Raising a lower bound a few operators at a time: 8 electrons in 8 orbitals of ethanethiol with its C1–H6 bond stretched to 2.15 Å

Ethanethiol (C₂H₆S, SMILES CCS, with its heavy atoms numbered from the left), with its C1–H6 bond stretched from 1.09 to 2.15 Å. Bond lengths in Å: C1–C2 1.52; C2–S 1.83; C1–H4 1.09. We keep 8 electrons in 8 localized RHF/cc-pVDZ orbitals, and freeze the other 26. Filled in the mean field: 1 = σ(C1–C2), 2 = σ(C2–S), 3 = σ(C1–H4), 4 = σ(C1–H6). Empty: 5 = σ*(C2–S), 6 = σ*(C1–H6), 7 = σ*(C1–C2), 8 = σ*(C1–H4).

Let a_p and b_p remove an up and a down electron from orbital p, and E_pq = a_p†a_q + b_p†b_q. Then H = Σ h_pq E_pq + ½ Σ (pq|rs) (E_pq E_rs − δ_qr E_ps) is defined by these rounded integrals, with h_pq = h_qp and (pq|rs) = (qp|rs) = (rs|pq). Any others are set to zero. That can drop small repulsion integrals, apart from their mean field, which we add to h. With that and the rounding, this H is only a model of the active space. Energies are in millihartree.
h11 = −3621, h22 = −2897, h33 = −3293, h44 = −2405, h55 = −2159, h66 = −2534, h77 = −2671, h88 = −2381, h12 = −130, h13 = −158, h14 = −46, h15 = −48, h16 = −12, h17 = −126, h18 = −56, h23 = −25, h24 = −10, h25 = −332, h26 = 15, h27 = 102, h28 = 10, h34 = −37, h35 = 14, h36 = −17, h37 = −91, h38 = −310, h46 = −502, h47 = −76, h48 = −38, h56 = −26, h57 = 41, h58 = −37, h67 = −8, h68 = 1, h78 = 14
(11|11) = 709, (11|22) = 376, (11|33) = 407, (11|44) = 305, (11|55) = 382, (11|66) = 385, (11|77) = 632, (11|88) = 408, (22|22) = 608, (22|33) = 234, (22|44) = 198, (22|55) = 520, (22|66) = 218, (22|77) = 383, (22|88) = 228, (33|33) = 708, (33|44) = 309, (33|55) = 226, (33|66) = 390, (33|77) = 410, (33|88) = 639, (44|44) = 437, (44|55) = 192, (44|66) = 437, (44|77) = 300, (44|88) = 303, (55|55) = 500, (55|66) = 214, (55|77) = 392, (55|88) = 223, (66|66) = 493, (66|77) = 383, (66|88) = 384, (77|77) = 617, (77|88) = 410, (88|88) = 632
(12|12) = 14, (13|13) = 15, (14|14) = 13, (15|15) = 17, (16|16) = 20, (17|17) = 150, (18|18) = 18, (25|25) = 127, (27|27) = 15, (34|34) = 14, (36|36) = 25, (37|37) = 20, (38|38) = 153, (46|46) = 155, (47|47) = 11, (48|48) = 11, (57|57) = 22, (67|67) = 22, (68|68) = 21, (78|78) = 20
(11|12) = 13, (11|13) = 16, (11|25) = 105, (11|27) = −25, (11|36) = −11, (11|37) = 32, (11|38) = 91, (11|46) = 121, (11|47) = 27, (11|68) = −25, (22|12) = 21, (22|15) = 24, (22|17) = −80, (22|25) = 35, (22|26) = −15, (22|28) = −10, (22|37) = 19, (22|38) = 19, (22|46) = 38, (22|47) = 18, (33|13) = 20, (33|16) = −12, (33|17) = 93, (33|18) = 28, (33|25) = 30, (33|27) = −16, (33|34) = −10, (33|35) = −14, (33|46) = 124, (33|48) = 26, (33|57) = −11, (33|67) = −28, (44|14) = 17, (44|16) = 18, (44|17) = 52, (44|25) = 20, (44|27) = −10, (44|34) = 18, (44|36) = 19, (44|38) = 51, (44|46) = −31, (44|67) = 12, (44|78) = −11, (55|12) = 14, (55|15) = 15, (55|17) = −89, (55|25) = 50, (55|26) = −12, (55|37) = 19, (55|38) = 21, (55|46) = 38, (55|47) = 18, (66|14) = 15, (66|16) = 13, (66|17) = 84, (66|25) = 31, (66|27) = −14, (66|34) = 15, (66|36) = 15, (66|38) = 87, (66|46) = 27, (66|78) = −13, (77|13) = 10, (77|25) = 112, (77|27) = −18, (77|37) = 24, (77|38) = 95, (77|46) = 120, (77|47) = 23, (77|68) = −20, (88|13) = 13, (88|17) = 96, (88|18) = 20, (88|25) = 30, (88|27) = −16, (88|34) = −11, (88|35) = −11, (88|46) = 122, (88|48) = 22, (88|67) = −22
(12|15) = 13, (12|27) = −12, (12|57) = −14, (13|17) = 10, (13|18) = 13, (13|37) = 14, (13|78) = 13, (14|16) = 15, (14|17) = 14, (14|67) = 13, (15|27) = −12, (15|57) = −17, (16|36) = 10, (16|47) = 10, (16|67) = 19, (17|25) = −44, (17|38) = 40, (17|46) = 42, (18|37) = 12, (18|78) = 17, (25|38) = 10, (25|46) = 14, (27|57) = 16, (34|36) = 18, (34|38) = 14, (34|68) = 12, (36|48) = 11, (36|68) = 19, (37|78) = 16, (38|46) = 42, (38|48) = −10, (46|47) = 11, (47|67) = 12, (48|68) = 13

E₀ is the lowest energy of this finite-basis H for 8 electrons with total spin 0. ⟨H⟩ is linear in the moments γ_pq = ⟨E_pq⟩ and Γ(pq|rs) = ⟨E_pq E_rs⟩ − δ_qr γ_ps, the spin-free one- and two-electron reduced density matrices (RDMs). As H is real, we can take the state to be real, with γ_pq = γ_qp and Γ(pq|rs) = Γ(rs|pq) = Γ(qp|sr). Minimizing ⟨H⟩ over all values of the moments that meet a chosen set of necessary conditions is a semidefinite program, and gives a lower bound (the variational 2-RDM method, or bootstrap).

Our operators are the excitations E_pq, the triplet excitations M_pq = √6 b_p†a_q, the singlet pairs S_pq = b_q a_p + b_p a_q, the triplet pairs T_pq = √6 a_q a_p, the hole pairs S† and T†, and c_p = √2 a_p and c†. The square roots only clear fractions. Averaging a state over all directions of its spin leaves γ and Γ unchanged, so we always do so, for trial states too. Then γ and Γ determine the averages of our operators' products. Normal ordering gives
⟨E_pq†E_rs⟩ = δ_pr γ_qs + Γ(qp|rs)
⟨M_pq†M_rs⟩ = 3δ_pr γ_qs − Γ(qp|rs) − 2Γ(qs|rp)
⟨S_pq†S_rs⟩ = Γ(pr|qs) + Γ(ps|qr)
⟨T_pq†T_rs⟩ = Γ(pr|qs) − Γ(ps|qr)
For holes, add 2δ_pq w_rs + 2δ_rs w_pq − δ_ps w_rq − δ_rq w_ps to each Γ(pq|rs), where w = δ − γ.

The N-representability conditions that we impose are:
- Sum rules, two for the number of electrons and one for the total spin: Σ γ_pp = 8, Σ_r Γ(pq|rr) = 7γ_pq and Σ_r Γ(pr|rq) = −2γ_pq.
- Box bounds: 0 ≤ γ_pp ≤ 2, 0 ≤ Γ(pp|qq) ≤ 4, and any other γ is within ±1 and Γ within ±2.
- ⟨A†A⟩ ≥ 0 for each single operator A above.
- The square O†O has ⟨O†O⟩ ≥ 0 for every real combination O of the operators in a chosen basis, so that their moment matrix ⟨A†B⟩ is positive semidefinite. It has a block for each type of operator, and the constant 1 counts as type E. Complete blocks give the P (S, T), Q (S†, T†) and G (E, M) conditions.

This H is small enough to diagonalize, so we do that first. To make a trial state, we take the main kets of the exact lowest state, and optimize and round their amplitudes. This trial state, which we don't normalize, gives an upper bound. In its kets, pq creates the singlet pair a_p†b_q† + a_q†b_p†, and pp creates a_p†b_p†.
ψ = 200|11 22 33 44⟩ − 60|11 22 33 66⟩ − 18|11 33 44 55⟩ − 17|11 22 44 88⟩ − 16|22 33 44 77⟩ + 8|11 22 33 46⟩ − 5|11 22 33 67⟩ + 5|11 22 66 88⟩ + 5|11 33 55 66⟩ + 5|22 33 66 77⟩ + 4|11 22 34 68⟩ − 4|17 22 38 44⟩ − 3|11 22 33 68⟩ − 3|11 22 44 66⟩ + 3|14 22 33 67⟩ + 3|17 25 33 44⟩ − 2|11 22 33 56⟩ + 2|11 22 38 66⟩ − 2|11 25 33 46⟩ + 2|11 44 55 88⟩ − 2|12 33 44 57⟩ − 2|17 22 33 46⟩ − 2|18 22 37 44⟩ + 2|22 44 77 88⟩ + 2|33 44 55 77⟩ − |11 22 34 88⟩ − |11 22 38 46⟩ − |11 22 44 77⟩ − |11 25 38 44⟩ + |17 22 33 66⟩ + |17 22 38 66⟩ − |17 25 33 66⟩ − |22 33 44 55⟩
Its energy is U ≈ −14862.146, and its correlation energy, counted from its first ket, is 96. The orbitals hold 1.98, 1.98, 1.98, 1.83, 0.02, 0.17, 0.02 and 0.02 electrons. By the gap we mean U minus the lower bound, and by a gain or loss a rise or fall of the lower bound. We also solve with complete blocks beforehand, and use that bound and E₀ to judge our progress and decide when to stop.

We start from 113 operators, and add 12 by a quick search that, after each solve, takes the candidate with the highest estimated gain per operator. That gives this basis:
Complete blocks: c, c†
Block E: all but E14, E21, E23, E24, E27, E28, E31, E32, E41, E42, E45, E51, E53, E54, E56, E57, E58, E61, E62, E65, E72, E73, E74, E75, E76, E78, E81, E82, E85 and E87
Block M: M11, M17, M22, M25, M33, M34, M36, M38, M41, M43, M44, M46, M47, M48, M52, M55, M63, M64, M66, M68, M71, M77, M83, M84, M86, M88
Block S: S11, S17, S22, S25, S33, S34, S36, S38, S44, S46, S48, S55, S66, S68, S77, S88
Block S†: S11†, S17†, S22†, S25†, S33†, S34†, S36†, S38†, S44†, S46†, S48†, S55†, S66†, S68†, S77†, S88†
Block T: T17, T25, T34, T36, T38, T46, T48, T68
Block T†: T17†, T25†, T34†, T36†, T38†, T46†, T48†, T68†
The bound is then −15275.

At each step we look for single operators or small groups that would rule out the current minimizer, and shortlist them, mainly by cheap estimates that use ψ. We try each candidate by solving again, and keep the one that raises the bound most per operator. Those that we show or work through are picked afterwards: the winner, and a sample that favours large gains and violations. Choices are made before rounding, and ties or very near ties are broken arbitrarily. Gains, losses and computed bounds follow from the rounded gaps, so a very small gain or loss shows as zero. Moments, matrix entries, weights and other diagnostics are each rounded from unrounded values, so they can disagree in the last digits, or show as zero when small. Numbers are computed in floating point unless they are called proved. Proved bounds are rounded outwards, and the windows between them come from the printed numbers, as do percentages. By the minimizer we mean the optimal moments, taken near their analytic centre if they aren't unique.

The dual solution is a certificate: it writes ⟨H⟩ as the bound plus nonnegative terms, such as weighted squares. A term's slack is its value in ψ, so the slacks add up to the gap and show where the bound, or ψ, falls short. In a tight certificate, an operator's square can therefore have a large weight only if the operator nearly annihilates ψ. A certificate's split into squares isn't unique, so squares that we quote in different places can come from different splits. In tables, O combines the new operators, and perhaps some already in the basis, so that its square has a negative average at the minimizer.

Step 1. The gap is 413. We try 28 candidates, and show 9.
The off-diagonal moments that lower the minimizer's energy most, relative to ψ, are Γ(11|27) = 2 (0.00 in ψ; coefficient −50 in ⟨H⟩, counting every term with this moment), Γ(27|77) = 2 (0.00 in ψ; coefficient −36 in ⟨H⟩) and Γ(27|33) = 2 (0.00 in ψ; coefficient −32 in ⟨H⟩).
add | O | ⟨O†O⟩ | in ψ | gain
E27 | E27 + 0.7 E55 − 0.7 E88 | −5.6 | 0.03 | 203
E72 | E72 − 0.8 E11 + 0.8 E22 − 0.7 E77 | −7.3 | 2.0 | 189
E78 | E78 − 0.8 E66 | −2.7 | 0.23 | 55
M27 | M27 + M77 | −12 | <0.1 | 111
M72 | M22 − M72 − M77 | −18 | 5.9 | 76
S27 | S27 − S77 | −7.8 | 0.04 | 65
S67 | S67 − S68 | −3.9 | 0.01 | 56
T67 | T67 − T68 | −3.9 | 0.01 | 50
T23†, T37† | T23† + T37† | −3.8 | 0.05 | 1
We keep E27, which moves an electron from σ*(C1–C2) to σ(C2–S). Since E27 puts an electron into the nearly full σ(C2–S), it nearly annihilates ψ, and its square averages to only 0.0003 there. The new certificate has E27 in the square of E22 + E55 + 0.65 E27 − 3.89 + …, with weight 39.

Step 2. The gap is 209.6. We try 30 candidates, and show 10.
(a) The minimizer has Γ(66|78) = 2 (0.00 in ψ; coefficient −26 in ⟨H⟩), γ66 = 0.43, γ88 = 0.04, Γ(66|66) = 0.28 and Γ(78|87) = −0.04. For O = E78 − 0.8 E66,
⟨O†O⟩ = [γ88 + Γ(78|87)] + 0.64[γ66 + Γ(66|66)] − 1.6Γ(66|78) = 0.00 + 0.45 − 3.20 = −2.75, against 0.23 in ψ.
Adding E78 would constrain Γ(66|78), whose box-bound term has slack 52. It gains 54.6.
(b) The minimizer has Γ(66|77) = 0.09, Γ(66|88) = 0.04, Γ(67|76) = −0.03, Γ(67|86) = 0.00 and Γ(68|86) = 0.01. For O = S67 − S68,
⟨O†O⟩ = [Γ(66|77) + Γ(67|76)] + [Γ(66|88) + Γ(68|86)] − 2[Γ(66|78) + Γ(67|86)] = 0.06 + 0.05 − 4.00 = −3.89, against 0.01 in ψ.
Adding S67 would constrain Γ(66|78), whose box-bound term has slack 52. It gains 56.1.
Gains from other candidates: E57 → 41.1; E87 → 51.8; M28 → 41.8; M57 → 39.2; M67 → 56.0; M82 → 35.9; S28† → 41.7; T67 → 50.1.
We keep S67, which takes a singlet pair from σ*(C1–H6) and σ*(C1–C2). Since S67 takes an electron from the nearly empty σ*(C1–C2), it nearly annihilates ψ, and its square averages to only 0.0064 there. The new certificate has S67 in the square of S67 + 0.99 S66 − 0.81 S68 − 0.62 S46 + …, with weight 16, and its cross terms with S67 supply all of the coefficient −26 of Γ(66|78) in ⟨H⟩.

Step 3. The gap is 153.5. We try 30 candidates, and show 9.
Off the diagonal, the energy is lowered most by Γ(33|57) = 2 (0.00 in ψ; coefficient −22 in ⟨H⟩), Γ(22|28) = 2 (0.00 in ψ; coefficient −20 in ⟨H⟩), γ46 = 0.080 (0.049 in ψ; coefficient −1004 in ⟨H⟩) and Γ(14|66) = −1.02 (0.00 in ψ; coefficient 30 in ⟨H⟩).
The minimizer has Γ(33|57) = 2 (0.00 in ψ; coefficient −22 in ⟨H⟩), γ33 = 1.95, γ77 = 0.07, Γ(33|33) = 1.95, Γ(35|73) = 0.00, Γ(55|77) = 0.08 and Γ(57|75) = −0.05. For O = M33 + M57,
⟨O†O⟩ = [3γ33 − 3Γ(33|33)] + [3γ77 − 2Γ(55|77) − Γ(57|75)] − 2[Γ(33|57) + 2Γ(35|73)] = 0.00 + 0.10 − 4.00 = −3.90, against 0.06 in ψ.
Adding M57 would constrain Γ(33|57), whose box-bound term has slack 44. It gains 39.6.
Other candidates:
add | O | ⟨O†O⟩ | in ψ | gain
E75 | E75 − 0.8 E33 + 0.6 E22 | −3.4 | 0.21 | 43.3
E87 | E27 + E87 | −0.48 | 0.019 | 0.2
M28 | M22 + M28 | −13 | <0.1 | 41.9
M75 | M33 + M75 | −3.9 | 0.06 | 40.1
M82 | M22 + 0.6 M82 | −5.1 | 2.1 | 35.8
S28† | S22† − S28† | −8.7 | 0.05 | 41.9
S35†, S37† | S35† − S37† | −3.9 | 0.03 | 46.4
T35, T37 | T35 − T37 | −3.8 | 0.11 | 40.7
We keep E75, which moves an electron from σ*(C2–S) to σ*(C1–C2). The new certificate has E75 in the square of E75 − 0.54 E12 − 0.28 E33 + 0.53 + …, with weight 39, and its cross terms with E75 supply all of the coefficient −22 of Γ(33|57) in ⟨H⟩.

Step 4. The gap is 110.2. We try 26 candidates, and show 7.
Slack in each block or other part of the certificate, leaving out any that rounds to zero: box bounds 40, E 29, M 15, S 9, S† 4, c 4, c† 9.
Terms with most slack, taking at most one from each block: 20(2 − Γ(22|28)) has 40; the square of E17 + 0.8 E38 − 0.79 E55 + 1.55 + … with weight 65 has 11.
Off the diagonal, the energy is lowered most by Γ(22|28) = 2 (0.00 in ψ; coefficient −20 in ⟨H⟩), γ46 = 0.081 (0.049 in ψ; coefficient −1004 in ⟨H⟩), Γ(14|66) = −1.04 (0.00 in ψ; coefficient 30 in ⟨H⟩) and γ13 = 0.06 (0.00 in ψ; coefficient −316 in ⟨H⟩).
The minimizer has Γ(14|66) = −1.04 (0.00 in ψ; coefficient 30 in ⟨H⟩) and γ44 = 1.61 (1.83 in ψ). For A = M14, B = M44 and C = M66,
⟨A†A⟩ = 3γ44 − 2Γ(11|44) − Γ(14|41) = 0.12
⟨A†B⟩ = −3Γ(14|44) = −0.43, ⟨B†B⟩ = 3γ44 − 3Γ(44|44) = 0.12
⟨A†C⟩ = −Γ(14|66) − 2Γ(16|64) = 0.63, ⟨B†C⟩ = −Γ(44|66) − 2Γ(46|64) = −0.04, ⟨C†C⟩ = 3γ66 − 3Γ(66|66) = 0.50
So O = A + 0.6B − 0.6C has ⟨O†O⟩ = −0.90, against 0.069 in ψ.
Adding M14 gains 9.5.
Other candidates:
add | O | ⟨O†O⟩ | in ψ | gain
E28 | E28 − 0.7 E22 + 0.6 E33 | −3.0 | 0.07 | 41.5
M28 | M22 + M28 | −13 | <0.1 | 41.9
M82 | M22 + 0.6 M82 | −5.1 | 2.1 | 36.0
S16† | S16† + S46† | −1.8 | 0.03 | 14.9
S28† | S22† − S28† | −8.7 | 0.05 | 41.6
T16† | T16† + T46† | −3.3 | 0.06 | 15.3
We keep M28, which moves an electron from σ*(C1–H4) to σ(C2–S) and flips its spin. The new certificate has M28 in the square of M11 + M33 + M44 − 0.8 M28 + …, with weight 4.1.

If a square averages to −v at the minimizer, forcing it up to zero should raise the bound by about kv²/2, where k is its stiffness. A new operator often gains more than that, since it allows other squares too. One extra solve gives the stiffness of every square: 1/k = gᵀ(∇²Φ)⁻¹g, where g is the gradient of that average with respect to the independent moments, and Φ = −μ Σ log det is the interior-point solver's barrier, summed over the blocks and scalar inequalities, at the central path's point with μ = gap/200. These estimates can be a poor guide, so we leave them out at steps where box bounds account for much of the gap.

Step 5. The gap is 68.3. We try 25 candidates, and show 12.
Slack by part: E 29, M 15, S 9, S† 4, c 4, c† 7.
Terms with most slack: the square of E17 − 0.8 E55 + 0.8 E38 + 1.59 + … with weight 64 has 11; the square of M17 − 0.94 M66 − 0.8 M77 − 0.47 M88 + … with weight 32 has 7.
(a) The minimizer has Γ(33|66) = 0.85 (0.34 in ψ) and Γ(16|36) = −0.33 (0.00 in ψ; coefficient 20 in ⟨H⟩). For A = M36, B = M44, C = M61 and D = M64,
⟨A†A⟩ = 3γ66 − 2Γ(33|66) − Γ(36|63) = 0.07
⟨A†B⟩ = −2Γ(34|46) − Γ(36|44) = −0.01, ⟨B†B⟩ = 3γ44 − 3Γ(44|44) = 0.12
⟨A†C⟩ = −3Γ(16|36) = 0.98, ⟨B†C⟩ = −2Γ(14|46) − Γ(16|44) = 0.42, ⟨C†C⟩ = 3γ11 − 2Γ(11|66) − Γ(16|61) = 4.40
⟨A†D⟩ = −3Γ(36|46) = 0.12, ⟨B†D⟩ = −3Γ(44|46) = −0.51, ⟨C†D⟩ = 3γ14 − 2Γ(14|66) − Γ(16|64) = 2.36, ⟨D†D⟩ = 3γ44 − 2Γ(44|66) − Γ(46|64) = 4.54
So O = A + 0.7B − 0.4C + 0.2D has ⟨O†O⟩ = −0.49, against 1.0 in ψ.
Adding M61 would give the enlarged matrix the lowest eigenvalue −0.44, whose eigenvector's square has stiffness 7.5, which suggests a gain of 0.7. It gains 3.2.
(b) The minimizer has Γ(14|55) = 0.88 (0.00 in ψ; coefficient 0 in ⟨H⟩), Γ(14|66) = −1.06 (0.00 in ψ; coefficient 30 in ⟨H⟩), γ11 = 1.88, γ55 = 0.05, γ66 = 0.45, Γ(14|41) = −1.52, Γ(55|55) = 0.04, Γ(55|66) = 0.07 and Γ(66|66) = 0.28. For O = E41 − 0.8 E55 + 0.6 E66,
⟨O†O⟩ = [γ11 + Γ(14|41)] + 0.64[γ55 + Γ(55|55)] + 0.36[γ66 + Γ(66|66)] − 1.6Γ(14|55) + 1.2Γ(14|66) − 0.96Γ(55|66) = 0.36 + 0.06 + 0.26 − 1.41 − 1.27 − 0.07 = −2.07, against 0.31 in ψ.
Adding E41 would give eigenvalue −1.4 and stiffness 7.6, so we expect 7.4. It gains 21.4.
Gains from other candidates: E14 → 18.0; E31 → 12.4; M16 → 12.1; M31 → 6.1; S13 → 2.4; S16 → 12.4; S16† → 15.1; S37† → 5.2; T13† → 1.1; T16† → 15.2.
We keep E41, which moves an electron from σ(C1–C2) to σ(C1–H6). The new certificate has E41 in the square of E67 + 0.49 E44 + 0.48 E41 + 0.32 E66 + …, with weight 62, and its cross terms with E41 supply 19 of the coefficient 30 of Γ(14|66) in ⟨H⟩.

Step 6. The gap is 46.9. We try 28 candidates, and show 9.
Terms with most slack: the square of E17 + 0.64 E38 + 0.61 E13 + 0.52 + … with weight 83 has 6; the square of c1† + 0.77 c3† + 0.56 c2† + 0.09 c4† + … with weight 132 has 5.
Off the diagonal, the energy is lowered most by γ13 = 0.05 (0.00 in ψ; coefficient −316 in ⟨H⟩), γ46 = 0.066 (0.049 in ψ; coefficient −1004 in ⟨H⟩) and γ12 = 0.05 (0.00 in ψ; coefficient −260 in ⟨H⟩).
The minimizer has Γ(14|64) = −0.09 (0.00 in ψ; coefficient 0 in ⟨H⟩) and γ66 = 0.26 (0.17 in ψ). For A = S16†, B = S44† and C = S66†,
⟨A†A⟩ = 2 − γ11 − γ66 + Γ(11|66) + Γ(16|61) = 0.02
⟨A†B⟩ = 2Γ(14|64) = −0.18, ⟨B†B⟩ = 4 − 4γ44 + 2Γ(44|44) = 0.45
⟨A†C⟩ = −2γ16 + 2Γ(16|66) = 0.05, ⟨B†C⟩ = 2Γ(46|46) = −1.18, ⟨C†C⟩ = 4 − 4γ66 + 2Γ(66|66) = 3.39
So O = A + 0.9B + 0.3C has ⟨O†O⟩ = −0.24, against 0.024 in ψ.
Adding S16† would give eigenvalue −0.16 and stiffness 7.9, so we expect 0.1. It gains 0.9.
Other candidates:
add | lowest eigenvector of the enlarged matrix | eigenvalue −v | eigenvector's square in ψ | k | kv²/2 | gain
E31 | 0.7 E17 + 0.7 E31 + 0.1 E11 − 0.09 E33 + … | −0.33 | 0.010 | 33 | 1.8 | 10.9
M12 | 0.6 M12 − 0.5 M11 + 0.4 M22 − 0.2 M88 + … | −0.30 | 0.058 | 0.32 | <0.1 | 2.1
M31 | 0.7 M31 − 0.7 M17 − 0.1 M22 + 0.08 M33 + … | −1.0 | 0.05 | 8.8 | 4.4 | 5.6
M61 | 0.9 M36 + 0.3 M47 − 0.2 M61 − 0.1 M46 + … | −0.15 | 0.17 | 15 | 0.2 | 1.6
S16 | 0.5 S17 − 0.4 S16 + 0.4 S48 − 0.3 S67 + … | −0.044 | 0.038 | 3.4 | <0.1 | 0.8
S37† | 0.7 S11† + 0.7 S37† + 0.07 S77† + 0.05 S38† + … | −0.67 | 0.021 | 4.1 | 0.9 | 4.5
T16 | 0.9 T17 − 0.4 T16 + 0.07 T48 − 0.04 T46 + … | −0.10 | 0.043 | 200 | 1.0 | 3.3
T67 | 0.7 T67 − 0.7 T68 + 0.3 T25 − 0.1 T38 + … | −0.061 | 0.0048 | 67 | 0.1 | 0.4
We keep E31, which moves an electron from σ(C1–C2) to σ(C1–H4). The new certificate has E31 in the square of E88 + 0.92 E33 − 0.35 E31 − 3.84 + …, with weight 247.

Step 7. The gap is 36.0. We try 29 candidates, and show 8.
Slack by part: single operators 0.1, E 16.9, M 5.8, S 3.6, S† 2.5, T 0.2, c 3.8, c† 3.1.
The minimizer has Γ(14|83) = 0.16 (0.00 in ψ; coefficient 0 in ⟨H⟩) and Γ(33|44) = 3.50 (3.62 in ψ). For A = S34† and B = S18†,
⟨A†A⟩ = 2 − γ33 − γ44 + Γ(33|44) + Γ(34|43) = 0.02
⟨A†B⟩ = Γ(13|84) + Γ(14|83) = 0.18, ⟨B†B⟩ = 2 − γ11 − γ88 + Γ(11|88) + Γ(18|81) = 0.05
So O = A − 0.9B has ⟨O†O⟩ = −0.26, against 0.018 in ψ.
Adding S18† would give eigenvalue −0.17 and stiffness 2.1, so we expect less than 0.1. It gains 0.2. The new minimizer satisfies this square mainly by moving Γ(14|83) from 0.16 to −0.03.
Other candidates:
add | eigenvector | −v | in ψ | k | kv²/2 | gain
E14 | 0.7 E14 + 0.5 E25 − 0.4 E38 + 0.1 E46 + … | −0.31 | 0.011 | 7.9 | 0.4 | 2.4
E81 | 0.7 E37 + 0.6 E18 − 0.2 E16 + 0.07 E81 + … | −0.010 | 0.014 | 500 | <0.1 | 0.3
M13 | 0.7 M48 + 0.7 M13 − 0.2 M44 + 0.1 M22 + … | −0.27 | 0.027 | 2.9 | 0.1 | 0.2
M14 | 0.7 M14 + 0.4 M38 − 0.4 M46 + 0.2 M11 + … | −0.32 | 0.037 | 6.5 | 0.3 | 1.0
S13 | 0.9 S66 + 0.3 S44 + 0.2 S13 − 0.09 S46 + … | −0.12 | 0.13 | 120 | 0.9 | 2.4
S13† | 0.8 S13† + 0.5 S44† + 0.3 S66† + 0.2 S33† + … | −0.21 | 0.074 | 24 | 0.5 | 3.1
T16 | 0.9 T17 − 0.3 T16 + 0.1 T48 − 0.05 T38 + … | −0.068 | 0.032 | 430 | 1.0 | 2.2
We keep S13†, which puts a singlet pair into σ(C1–C2) and σ(C1–H4).

Step 8. The gap is 32.9. We try 29 candidates, and show 7.
Terms with most slack: the square of c5 − 0.71 c8 − 0.48 c6 + 0.47 c7 + … with weight 55 has 3.6; the square of c1† + c2† + 0.33 c3† + 0.13 c4† + … with weight 75 has 3.1.
Off the diagonal, the energy is lowered most by γ46 = 0.068 (0.049 in ψ; coefficient −1004 in ⟨H⟩), γ12 = 0.04 (0.00 in ψ; coefficient −260 in ⟨H⟩), Γ(17|33) = −0.06 (−0.01 in ψ; coefficient 186 in ⟨H⟩) and Γ(25|25) = −0.24 (−0.18 in ψ; coefficient 127 in ⟨H⟩).
add | eigenvector | −v | in ψ | k | kv²/2 | gain
E14 | 0.7 E14 + 0.5 E25 − 0.4 E38 − 0.2 E36 + … | −0.31 | 0.011 | 7.3 | 0.4 | 1.9
M13 | 0.7 M13 + 0.6 M48 + 0.4 M46 + 0.1 M33 + … | −0.33 | 0.028 | 3.0 | 0.2 | 0.5
M14 | 0.7 M14 − 0.4 M46 + 0.4 M38 + 0.2 M36 + … | −0.34 | 0.034 | 6.9 | 0.4 | 0.7
M35 | 0.7 M35 − 0.6 M36 + 0.3 M33 − 0.2 M34 + … | −0.20 | 0.006 | 0.031 | <0.1 | 0.1
S67† | 0.9 S44† + 0.3 S66† + 0.2 S34† + 0.2 S67† + … | −0.037 | 0.033 | 380 | 0.3 | 0.8
T16 | 0.9 T17 − 0.3 T16 + 0.1 T48 + 0.03 T68 + … | −0.069 | 0.030 | 460 | 1.1 | 2.1
T27 | 0.8 T25 − 0.6 T27 + 0.3 T17 + 0.05 T46 + … | −0.070 | 0.017 | 9.1 | <0.1 | 0.6
We keep T16, which takes a triplet pair from σ(C1–C2) and σ*(C1–H6).

Step 9. The gap is 30.8. We try 29 candidates, and show 8.
(a) The minimizer has Γ(12|22) = 0.052 (0.00 in ψ; coefficient 42 in ⟨H⟩), γ22 = 1.963 (1.982 in ψ), Γ(11|22) = 3.86, Γ(12|21) = −1.92 and Γ(22|22) = 1.959. For O = M22 + 0.8 M12,
⟨O†O⟩ = [3γ22 − 3Γ(22|22)] + 0.64[3γ22 − 2Γ(11|22) − Γ(12|21)] − 4.8Γ(12|22) = 0.012 + 0.057 − 0.250 = −0.181, against 0.037 in ψ.
Adding M12 would give eigenvalue −0.20 and stiffness 0.27, so we expect less than 0.1. It gains 1.5.
(b) The minimizer has Γ(12|54) = 0.50 (0.00 in ψ; coefficient 0 in ⟨H⟩), γ55 = 0.04 and Γ(45|54) = −0.01. For O = E12 − E45,
⟨O†O⟩ = [γ22 + Γ(12|21)] + [γ55 + Γ(45|54)] − 2Γ(12|54) = 0.04 + 0.03 − 1.00 = −0.93, against 0.019 in ψ.
Adding E45 would give eigenvalue −0.47 and stiffness 0.82, so we expect 0.1. It gains 0.2.
(c) The minimizer has Γ(46|46) = −0.59 (−0.54 in ψ; coefficient 155 in ⟨H⟩) and Γ(14|67) = −0.07 (−0.03 in ψ; coefficient 26 in ⟨H⟩). For A = M46, B = M17, C = M64 and D = M74,
⟨A†A⟩ = 3γ66 − 2Γ(44|66) − Γ(46|64) = 0.6268
⟨A†B⟩ = −2Γ(14|67) − Γ(17|64) = 0.107, ⟨B†B⟩ = 3γ77 − 2Γ(11|77) − Γ(17|71) = 0.096
⟨A†C⟩ = −3Γ(46|46) = 1.775, ⟨B†C⟩ = −2Γ(16|47) − Γ(17|46) = 0.249, ⟨C†C⟩ = 3γ44 − 2Γ(44|66) − Γ(46|64) = 5.278
⟨A†D⟩ = −3Γ(46|47) = 0.387, ⟨B†D⟩ = −3Γ(17|47) = −0.13, ⟨C†D⟩ = −2Γ(44|67) − Γ(46|74) = −0.01, ⟨D†D⟩ = 3γ44 − 2Γ(44|77) − Γ(47|74) = 5.27
So O = A − 0.4B − 0.3C − 0.08D has ⟨O†O⟩ = −0.011, against 0.025 in ψ.
Adding M74 would give eigenvalue −0.030 and stiffness 89, so we expect less than 0.1. It gains 0.4.
Gains from other candidates: E14 → 1.4; M14 → 0.5; S16† → 0.5; S67† → 0.9; T67 → 0.8.
We keep M12, which moves an electron from σ(C2–S) to σ(C1–C2) and flips its spin. The new certificate has M12 in the square of M11 + 0.73 M33 + 0.73 M44 − 0.37 M12 + …, with weight 22, and its cross terms with M12 supply −48 of the coefficient −260 of γ12 in ⟨H⟩.

Step 10. The gap is 29.34. We try 28 candidates, and show 7.
(a) The minimizer has Γ(14|52) = −0.27 (0.00 in ψ; coefficient 0 in ⟨H⟩), γ44 = 1.78, γ55 = 0.04, Γ(14|41) = −1.77 and Γ(25|52) = 0.00. For O = E14 + 0.9 E25,
⟨O†O⟩ = [γ44 + Γ(14|41)] + 0.81[γ55 + Γ(25|52)] + 1.8Γ(14|52) = 0.01 + 0.03 − 0.49 = −0.45, against 0.033 in ψ.
Adding E14 would give eigenvalue −0.33 and stiffness 8.3, so we expect 0.45. It gains 1.30.
(b) The minimizer has Γ(66|78) = 0.06 (0.00 in ψ; coefficient −26 in ⟨H⟩), Γ(67|86) = −0.05 (0.00 in ψ; coefficient 0 in ⟨H⟩), Γ(66|77) = 0.02, Γ(66|88) = 0.02, Γ(67|76) = 0.01 and Γ(68|86) = 0.00. For O = T67 − T68,
⟨O†O⟩ = [Γ(66|77) − Γ(67|76)] + [Γ(66|88) − Γ(68|86)] − 2[Γ(66|78) − Γ(67|86)] = 0.010 + 0.020 − 0.220 = −0.190, against 0.009 in ψ.
Adding T67 would give eigenvalue −0.10 and stiffness 93, so we expect 0.47. It gains 0.79.
(c) The minimizer has Γ(12|54) = 0.55 (0.00 in ψ; coefficient 0 in ⟨H⟩), γ22 = 1.96, Γ(12|21) = −1.92 and Γ(45|54) = 0.00. For O = E12 − E45,
⟨O†O⟩ = [γ22 + Γ(12|21)] + [γ55 + Γ(45|54)] − 2Γ(12|54) = 0.04 + 0.04 − 1.10 = −1.02, against 0.02 in ψ.
Adding E45 would give eigenvalue −0.53 and stiffness 0.84, so we expect 0.12. It gains 0.09. The new minimizer satisfies this square mainly by moving Γ(12|54) from 0.55 to 0.00.
Gains from other candidates: M14 → 0.39; S15† and S24† → 0.06; S16† → 0.49; S67† → 0.82.
We keep E14, which moves an electron from σ(C1–H6) to σ(C1–C2). The new certificate has E14 in the square of E14 + 0.88 E66 + 0.48 E16 − 2.7 + …, with weight 21, and its cross terms with E14 supply 20 of the coefficient 30 of Γ(14|61) in ⟨H⟩.

Step 11. The gap is 28.04. We try 30 candidates, and show 4.
Gains from some candidates: M14 → 0.21; S67† → 0.81; T67 → 0.83; T47† → 0.37.
A larger group can help where its members can't. So when progress is slow, we may also add many of a block's operators at once, and repeatedly drop those that the certificate needs least. Of the groups along the way that are small enough for one step (never over 14) and keep over 15% of the gain that the pruning starts with, we take the one that gains most per operator. Blocks that are hardly violated or lack fewer than four operators are left out. A dash means that the operators added gain too little to be worth pruning, or that pruning left no such group.
block | lowest eigenvalue if complete | missing operators | gain from all | group left by pruning | its gain | per operator
E | −0.26 | 25 | 14.42 | E21, E76 | 3.03 | 1.52
M | −0.45 | 36 | 11.11 | M13, M14, M16, M23, M56, M65 | 3.24 | 0.54
S | −0.19 | 19 | 5.34 | S12, S13, S18, S35, S37, S57, S78 | 2.10 | 0.30
S† | −0.22 | 19 | 4.87 | S16†, S67† | 1.11 | 0.56
T | −0.18 | 19 | 2.83 | T37, T67 | 0.84 | 0.42
T† | −0.19 | 20 | 2.42 | T13†, T16†, T18†, T27†, T37†, T47† | 0.99 | 0.17
We keep E21 and E76.
Along the way we also measured E21 alone, which would have gained 1.53. That is more per operator than our choice, but we take only groups from pruning.

Step 12. The gap is 25.01. We try 28 candidates, and show 10.
add | eigenvector | −v | in ψ | k | kv²/2 | gain
E45 | 0.7 E45 − 0.7 E12 − 0.2 E46 + 0.07 E25 + … | −0.31 | 0.009 | 0.53 | 0.03 | 0.05
M14 | 0.7 M25 + 0.7 M14 + 0.1 M34 − 0.1 M12 + … | −0.63 | 0.028 | 0.30 | 0.06 | 0.20
M26 | 0.7 M26 − 0.6 M25 + 0.3 M46 + 0.2 M22 + … | −0.21 | 0.010 | 0.025 | <0.01 | 0.08
S13 | 0.9 S66 + 0.3 S44 − 0.2 S88 + 0.09 S13 + … | −0.015 | 0.020 | 1100 | 0.12 | 0.32
S56 | 0.7 S56 − 0.5 S55 − 0.5 S66 − 0.1 S44 + … | −0.19 | 0.006 | 0.035 | <0.01 | 0.00
S14† | 0.6 S14† − 0.6 S34† − 0.2 S44† − 0.2 S11† + … | −0.036 | 0.0040 | 29 | 0.02 | 0.10
S67† | 0.8 S44† + 0.3 S11† + 0.3 S66† + 0.1 S67† + … | −0.029 | 0.025 | 680 | 0.29 | 0.76
T57, T67 | 0.7 T67 − 0.6 T57 − 0.4 T68 + 0.2 T25 + … | −0.17 | 0.004 | 0.067 | <0.01 | 0.86
T67 | 0.7 T67 − 0.6 T68 + 0.3 T25 − 0.1 T38 + … | −0.10 | 0.005 | 110 | 0.55 | 0.86
T16† | 0.6 T25† − 0.6 T16† − 0.4 T36† − 0.3 T17† + … | −0.050 | 0.024 | 51 | 0.06 | 0.16
We keep T67, which takes a triplet pair from σ*(C1–H6) and σ*(C1–C2). The new certificate has T67 in the square of T67 − 0.86 T68 − 0.48 T38 + 0.26 T25 + …, with weight 6.2, and its cross terms with T67 supply −11 of the coefficient −26 of Γ(66|78) in ⟨H⟩.

Step 13. The gap is 24.15. We try 27 candidates, and show 10.
Terms with most slack: the square of c5 − 0.51 c8 − 0.35 c6 + 0.26 c7 + … with weight 73 has 3.1; the square of M17 + 0.82 M38 − 0.33 M25 + 0.26 M33 + … with weight 43 has 1.9.
Off the diagonal, the energy is lowered most by γ46 = 0.064 (0.049 in ψ; coefficient −1004 in ⟨H⟩), Γ(17|33) = −0.05 (−0.01 in ψ; coefficient 186 in ⟨H⟩) and γ13 = 0.021 (0.000 in ψ; coefficient −316 in ⟨H⟩).
add | eigenvector | −v | in ψ | k | kv²/2 | gain
E45 | 0.7 E45 − 0.7 E12 − 0.1 E46 + 0.06 E25 + … | −0.34 | 0.009 | 0.67 | 0.04 | 0.06
E51 | 0.8 E15 − 0.5 E27 − 0.2 E25 + 0.06 E51 + … | −0.0076 | 0.0090 | 4500 | 0.13 | 0.36
E74 | 0.8 E46 − 0.3 E25 + 0.2 E16 + 0.08 E74 + … | −0.011 | 0.010 | 260 | 0.02 | 0.83
M14 | 0.7 M25 + 0.7 M14 + 0.1 M34 − 0.09 M12 + … | −0.71 | 0.027 | 0.31 | 0.08 | 0.18
M35 | 0.7 M35 − 0.6 M36 + 0.3 M33 − 0.2 M34 + … | −0.17 | 0.006 | 0.022 | <0.01 | 0.11
M45 | 0.7 M45 + 0.6 M12 − 0.2 M46 + 0.2 M25 + … | −0.32 | 0.024 | 0.055 | <0.01 | 0.03
S13 | 0.9 S66 + 0.3 S44 − 0.2 S46 + 0.08 S13 + … | −0.013 | 0.019 | 1100 | 0.09 | 0.24
S67† | 0.8 S44† + 0.4 S11† + 0.3 S66† + 0.1 S67† + … | −0.034 | 0.027 | 580 | 0.34 | 0.91
T15†, T24† | 0.7 T24† − 0.7 T15† + 0.09 T46† + 0.08 T25† + … | −0.29 | 0.025 | 0.58 | 0.02 | 0.14
T47† | T46† + 0.2 T47† − 0.1 T34† + 0.05 T48† + … | −0.020 | 0.011 | 250 | 0.05 | 0.62
We keep S67†, which puts a singlet pair into σ*(C1–H6) and σ*(C1–C2).

Step 14. The gap is 23.24. We try 26 candidates, and show 9.
Slack by part: E 10.5, M 4.0, S 1.1, S† 2.9, T 0.5, c 3.1, c† 1.1.
(a) The minimizer has Γ(15|51) = −0.034 (−0.018 in ψ; coefficient 17 in ⟨H⟩) and Γ(15|15) = −0.10 (−0.01 in ψ; coefficient 17 in ⟨H⟩). For A = E15, B = E27 and C = E51,
⟨A†A⟩ = γ55 + Γ(15|51) = 0.001
⟨A†B⟩ = Γ(15|72) = 0.0011, ⟨B†B⟩ = γ77 + Γ(27|72) = 0.003
⟨A†C⟩ = Γ(15|15) = −0.095, ⟨B†C⟩ = Γ(15|27) = 0.06, ⟨C†C⟩ = γ11 + Γ(15|51) = 1.93
So O = A − 0.6B + 0.07C has ⟨O†O⟩ = −0.0081, against 0.010 in ψ.
Adding E51 would give eigenvalue −0.0069 and stiffness 4400, so we expect 0.10. It gains 0.35.
(b) The minimizer has Γ(57|76) = −0.061 (0.00 in ψ; coefficient 0 in ⟨H⟩), γ77 = 0.030, Γ(57|75) = −0.004 and Γ(67|76) = −0.001. For O = E57 + E67,
⟨O†O⟩ = [γ77 + Γ(57|75)] + [γ77 + Γ(67|76)] + 2Γ(57|76) = 0.026 + 0.029 − 0.122 = −0.067, against 0.038 in ψ.
Adding E57 would give eigenvalue −0.057 and stiffness 3.0, so we expect less than 0.01. It gains 1.23.
Gains from other candidates: E54 → 0.00; M13 → 0.40; M14 → 0.13; M35 → 0.10; S56 → 0.00; S78† → 0.43; T13† → 0.06.
We keep E57, which moves an electron from σ*(C1–C2) to σ*(C2–S).

Step 15. The gap is 22.01. We try 26 candidates, and show 7.
Gains from some candidates: E45 → 0.05; E54 → 0.02; M13 → 0.49; M14 → 0.16; S14† → 0.12; S78† → 0.42; T16† → 0.24.
We again try pruning whole blocks.
block | lowest eigenvalue if complete | missing operators | gain from all | group left by pruning | its gain | per operator
E | −0.43 | 22 | 8.63 | E78, E87 | 2.23 | 1.12
M | −0.87 | 36 | 7.62 | M56, M58, M65, M85 | 2.58 | 0.65
S | −0.12 | 19 | 2.72 | S13, S15, S16, S18, S26, S27, S28, S35, S37, S45, S56, S57, S58, S78 | 2.23 | 0.16
S† | −0.43 | 18 | 2.58 | S12†, S16†, S23† | 0.73 | 0.24
T | −0.14 | 18 | 1.29 | T15, T18, T26, T27, T28, T35, T37, T45, T47, T56, T57, T58, T78 | 1.22 | 0.094
T† | −0.38 | 20 | 1.44 | T13†, T14†, T15†, T16†, T18†, T37†, T47† | 0.74 | 0.11
We keep E78 and E87.

Step 16. The gap is 19.78. We try 26 candidates, and show 8.
add | eigenvector | −v | in ψ | k | kv²/2 | gain
E45 | 0.7 E45 − 0.7 E12 − 0.1 E46 + 0.07 E25 + … | −0.31 | 0.009 | 0.49 | 0.02 | 0.02
M13 | 0.7 M22 − 0.6 M13 − 0.4 M33 − 0.2 M44 + … | −0.11 | 0.023 | 26 | 0.16 | 0.68
M14 | 0.7 M25 + 0.7 M14 + 0.1 M34 − 0.1 M12 + … | −0.64 | 0.027 | 0.16 | 0.03 | 0.14
M65 | 0.7 M65 + 0.5 M55 − 0.3 M11 − 0.2 M22 + … | −0.21 | 0.032 | 0.012 | <0.01 | 0.00
S14† | 0.7 S14† − 0.5 S34† + 0.3 S44† + 0.2 S46† + … | −0.039 | 0.0075 | 43 | 0.03 | 0.12
S16† | 0.7 S16† − 0.5 S25† + 0.4 S22† + 0.2 S17† + … | −0.061 | 0.011 | 2.5 | <0.01 | 0.31
T15†, T24† | 0.7 T24† − 0.7 T15† + 0.06 T25† + 0.04 T46† + … | −0.26 | 0.026 | 0.57 | 0.02 | 0.09
T16† | 0.6 T25† − 0.6 T16† − 0.4 T36† + 0.2 T46† + … | −0.049 | 0.022 | 74 | 0.09 | 0.24
We keep M13, which moves an electron from σ(C1–H4) to σ(C1–C2) and flips its spin.

Step 17. The gap is 19.10. We try 28 candidates, and show 7.
Gains from some candidates: E45 → 0.03; E74 → 0.46; E81 → 0.32; M14 → 0.09; M65 → 0.00; S13 → 0.19; T16† → 0.23.
We again try pruning whole blocks.
block | lowest eigenvalue if complete | missing operators | gain from all | group left by pruning | its gain | per operator
E | −0.41 | 20 | 5.88 | E56, E65 | 1.77 | 0.89
M | −0.85 | 35 | 6.40 | M56, M58, M65, M85 | 2.34 | 0.59
S | −0.13 | 19 | 2.23 | S13, S15, S27, S37 | 0.36 | 0.090
S† | −0.43 | 18 | 1.82 | S14†, S16† | 0.43 | 0.22
T | −0.15 | 18 | 1.18 | T18, T37 | 0.24 | 0.12
T† | −0.38 | 20 | 1.05 | – | – | –
We keep E56 and E65.

Step 18, showing only what we keep:
step | gap | add | O | ⟨O†O⟩ | in ψ | gain
18 | 17.33 | E74 | E46 + 0.9 E18 + 0.7 E16 + 0.3 E64 + 0.08 E74 − 0.05 E44 | −0.0038 | 0.013 | 0.56

Step 19. The gap is 16.77. We try 29 candidates, and show 4.
Off the diagonal, the energy is lowered most by γ46 = 0.059 (0.049 in ψ; coefficient −1004 in ⟨H⟩), Γ(17|33) = −0.044 (−0.010 in ψ; coefficient 186 in ⟨H⟩), Γ(38|38) = −0.21 (−0.17 in ψ; coefficient 153 in ⟨H⟩) and Γ(17|17) = −0.189 (−0.158 in ψ; coefficient 150 in ⟨H⟩).
Gains from some candidates: E45 → 0.03; E61 → 0.31; M14 → 0.05; M21 → 0.24.
We again try pruning whole blocks.
block | lowest eigenvalue if complete | missing operators | gain from all | group left by pruning | its gain | per operator
E | −0.52 | 17 | 3.55 | E58, E85 | 0.91 | 0.46
M | −1.0 | 35 | 4.95 | M58, M85 | 1.07 | 0.54
S | −0.14 | 19 | 1.78 | S12, S13, S15, S16, S18, S28, S35, S37, S45, S56, S57, S58, S78 | 1.33 | 0.10
S† | −0.52 | 18 | 1.50 | S12†, S14†, S16†, S18†, S37†, S47† | 0.55 | 0.092
T | −0.089 | 18 | 1.07 | T18, T26 | 0.23 | 0.12
T† | −0.49 | 20 | 0.68 | – | – | –
We keep M58 and M85.

Steps 20 to 23, showing only what we keep:
step | gap | add | O | ⟨O†O⟩ | in ψ | gain
20 | 15.70 | E61 | E47 + 0.9 E16 + 0.9 E36 + 0.1 E61 + 0.05 E64 + 0.04 E63 | −0.0077 | 0.023 | 0.32
21 | 15.38 | E73 | E37 + 0.8 E18 + 0.4 E38 + 0.04 E73 + 0.03 E83 | −0.0015 | 0.0037 | 0.27
22 | 15.11 | E81 | E38 + 0.1 E83 + 0.04 E66 + 0.03 E64 + 0.03 E71 − 0.03 E81 | −0.00087 | 0.0029 | 0.26
23 | 14.85 | M21 | M21 − 0.8 M36 + 0.7 M38 | −0.28 | 0.078 | 0.26

Step 24. The gap is 14.59. We try 26 candidates, and show 5.
Terms with most slack: the square of E22 + 0.98 E55 − 0.73 E17 − 3.6 + … with weight 157 has 1.7; the square of S11† + 0.76 S33† + 0.46 S22† + 0.44 S13† + … with weight 34 has 0.6.
Gains from some candidates: E45 → 0.02; M26 → 0.07; M31 → 0.20; M56 → 0.13; S16† → 0.08.
We again try pruning whole blocks.
block | lowest eigenvalue if complete | missing operators | gain from all | group left by pruning | its gain | per operator
E | −0.26 | 14 | 1.81 | E23, E24, E32, E42 | 1.03 | 0.26
M | −0.52 | 32 | 3.19 | M16, M23, M31, M32 | 0.70 | 0.18
S | −0.11 | 19 | 1.03 | S12, S13, S14, S15, S16, S18, S26, S27, S35, S37, S56, S57, S78 | 0.86 | 0.066
S† | −0.27 | 18 | 1.15 | S12†, S14†, S16†, S18† | 0.30 | 0.075
T | −0.078 | 18 | 0.43 | – | – | –
T† | −0.24 | 20 | 0.55 | T12†, T13†, T14†, T15†, T16†, T18†, T24†, T26†, T27†, T28†, T35†, T37†, T45†, T47† | 0.37 | 0.026
We keep E23, E24, E32 and E42.

At step 20 we also tried adding many operators at once and pruning them, but got no better small group. With 31 operators added, the bound is −14875.71 and the gap is 13.56. We stop here to keep the program small.

To judge what completing one block would gain, we can add up kv²/2 over the negative eigenvectors that it would have at the last minimizer:
block | lowest eigenvalue | Σ kv²/2 | gain
E | −0.078 | <0.01 | 0.78
M | −0.22 | 0.01 | 2.40
S | −0.091 | <0.01 | 1.06
S† | −0.066 | <0.01 | 0.91
T | −0.059 | <0.01 | 0.48
T† | −0.039 | <0.01 | 0.34
Completing every block, which gives all of P, Q and G, would leave a gap of 9.72. Adding the T1 and T2 conditions as well, ⟨O†O + OO†⟩ ≥ 0 for every cubic O, would leave 2.606.

To see which of the first 18 choices still matter, we take each out of the final basis in turn:
operators | gain when added | loss if removed now
E27 | 203 | 164.8
S67 | 56.1 | 0.10
E75 | 43.3 | 1.69
M28 | 41.9 | 42.5
E41 | 21.4 | 0.89
E31 | 10.9 | 2.65
S13† | 3.1 | 1.33
T16 | 2.1 | 0.60
M12 | 1.5 | 0.19
E14 | 1.30 | 1.92
E21, E76 | 3.03 | 2.69
T67 | 0.86 | 0.02
S67† | 0.91 | 0.15
E57 | 1.23 | 1.69
E78, E87 | 2.23 | 2.04
M13 | 0.68 | 0.13
E56, E65 | 1.77 | 1.94
E74 | 0.56 | 0.46

The sum-of-squares certificate for the conditions that we chose, rounded to rational numbers and verified in exact arithmetic, proves E₀ ≥ −14875.71. These are some of its main squares:
weight | operator | slack
367 | E17 − 0.29 E55 − 0.27 E22 + 0.17 + … | 0.7
354 | E38 − 0.21 E88 − 0.19 E33 + 0.82 + … | 0.6
314 | E33 + 0.93 E88 + 0.49 E66 − 3.46 + … | 0.7
293 | E25 − 0.19 E55 − 0.19 E22 + 0.67 + … | 0.4
239 | E22 + 0.93 E55 + 0.3 E12 − 2.46 + … | 0.8
153 | E44 + 0.94 E66 − 0.47 E46 − 1.95 + … | 0.6
The sum E22 + E55 counts the electrons in σ(C2–S) and σ*(C2–S) together, and that number fluctuates much less than its parts: its variance is 0.00027 in ψ, against 0.034 for E55 alone.
The sum E33 + E88 counts the electrons in σ(C1–H4) and σ*(C1–H4) together, and that number fluctuates much less than its parts: its variance is 0.0013 in ψ, against 0.032 for E88 alone.
The sum E33 + E88 counts the electrons in σ(C1–H4) and σ*(C1–H4) together, and that number fluctuates much less than its parts: its variance is 0.0013 in ψ, against 0.032 for E33 alone.

With the trial state, we have proved −14875.71 ≤ E₀ ≤ −14862.14, a window of 13.57, or 14% of ψ's correlation energy. Our earlier diagonalization gave E₀ ≈ −14864.61, so the lower bound is off by 11.10 and the upper by 2.47.